Temple and Schur bounds for Fe₅ as a trigonal bipyramid without equatorial bonds

All 5 sites are Fe³⁺ (s = 5/2). H = Σ J Sᵢ·Sⱼ over 6 bonds (model values, cm⁻¹):
J = 55 on 3–4
J = 50 on 1–4, 1–5, 2–4, 2–5, 3–5
Bound E(S), the lowest energy of total spin S, and find the ground state's spin.

Bounds are rounded outwards (lower ones down, upper ones up), and the squared elements w and the terms of Schur's sum are rounded up. Errors and differences come from the printed numbers.

With S(…) summing spins, H is H₀ = 50 S(1,2,3)·S(4,5) plus V = 5 S₃·S₄. If S(1,3), S(1,2,3) and S(4,5) have spins a, b and c, H₀ has Kambe's levels ε = −25 b(b+1) − 25 c(c+1) + 25 S(S+1). Also 5 S₃·S₄ ≥ −5×(5/2)×(5/2 + 1) = −43.75.

By Weyl, a sector's nth level is at least its nth ε − 43.75; ρ is this bound for n = 2. Its first Kambe state has ⟨H⟩ = η ≥ E, where each bond of V adds J × projection factors × the dot product of the groups it joins. V's squared elements w to other states follow from 6j symbols, and only nonzero ones are listed. Temple gives E ≥ η − Σw/(ρ − η) if η < ρ. The Schur complement gives E ≥ L if L < ρ and Σ w/(ε − 43.75 − L) ≤ η − L.

S = 5/2, 111 multiplets: (a, b, c) = (5, 15/2, 5) at ε = −2125, (4, 13/2, 5) at −1750, (5, 13/2, 5) at −1750, (4, 13/2, 4) at −1500, …
  η = −2125 + 5×(1/3)×(1/2)×(−85/2) = −25925/12, between −2160.41667 and −2160.41666, and ρ = −1793.75.
  To (4, 13/2, 5) at −1750: w = 5²×25/42 < 14.881
  To (5, 13/2, 5) at −1750: w = 5²×25/126 < 4.9604
  To (4, 13/2, 4) at −1500: w = 5²×25/14 < 44.643
  To (5, 13/2, 4) at −1500: w = 5²×25/42 < 14.881
  Temple: E ≥ −2160.41667 − 79.3654/366.66666 ≥ −2160.634.
  Schur: L = −2160.5673 works, as 14.881/366.8173 + 4.9604/366.8173 + 44.643/616.8173 + 14.881/616.8173 ≤ 0.04057 + 0.01353 + 0.07238 + 0.02413 = 0.15061 ≤ 0.15063.

S = 7/2, 120 multiplets: (a, b, c) = (5, 15/2, 5) at ε = −1950, (5, 15/2, 4) at −1700, (4, 13/2, 5) at −1575, (5, 13/2, 5) at −1575, …
  η = −1950 + 5×(1/3)×(1/2)×(−39) = −1982.5, and ρ = −1743.75.
  To (5, 15/2, 4) at −1700: w = 5²×119/144 < 20.66
  To (4, 13/2, 5) at −1575: w = 5²×153/112 < 34.16
  To (5, 13/2, 5) at −1575: w = 5²×51/112 < 11.39
  To (4, 13/2, 4) at −1325: w = 5²×34/21 < 40.48
  To (5, 13/2, 4) at −1325: w = 5²×34/63 < 13.5
  Temple: E ≥ −1982.5 − 120.19/238.75 ≥ −1983.004.
  Schur: L = −1982.8 works, as 20.66/239.05 + 34.16/364.05 + 11.39/364.05 + 40.48/614.05 + 13.5/614.05 ≤ 0.0865 + 0.0939 + 0.0313 + 0.066 + 0.022 = 0.2997 ≤ 0.3.

Diagonalization certifies −2160.560401 ≤ E(5/2) ≤ −2160.560400. Errors from that upper end, relative to η − E ≈ −2160.41666 + 2160.5604 = 0.14374, with Schur and Ritz keeping the lowest Kambe states exactly:
  Weyl: ≥ −2168.75 (5698%)
  Temple: ≥ −2160.634 (51%)
  1 state: ≥ −2160.5673 (4.8%), ≤ −2160.41666 (100%)
  3 states: ≥ −2160.5638 (2.4%), ≤ −2160.468 (64%)
  5 states: ≥ −2160.560403 (<0.01%), ≤ −2160.560331 (0.048%)

For other spins Weyl gives E(3/2) ≥ −1918.75 from (4, 13/2, 5), E(9/2) ≥ −1768.75 from (5, 15/2, 5), E(1/2) ≥ −1668.75 from (3, 11/2, 5), and no less for the rest. So S = 5/2 is lowest, by between −1982.8 + 2160.5604 = 177.7604 and −1982.5 + 2160.560401 = 178.060401 cm⁻¹.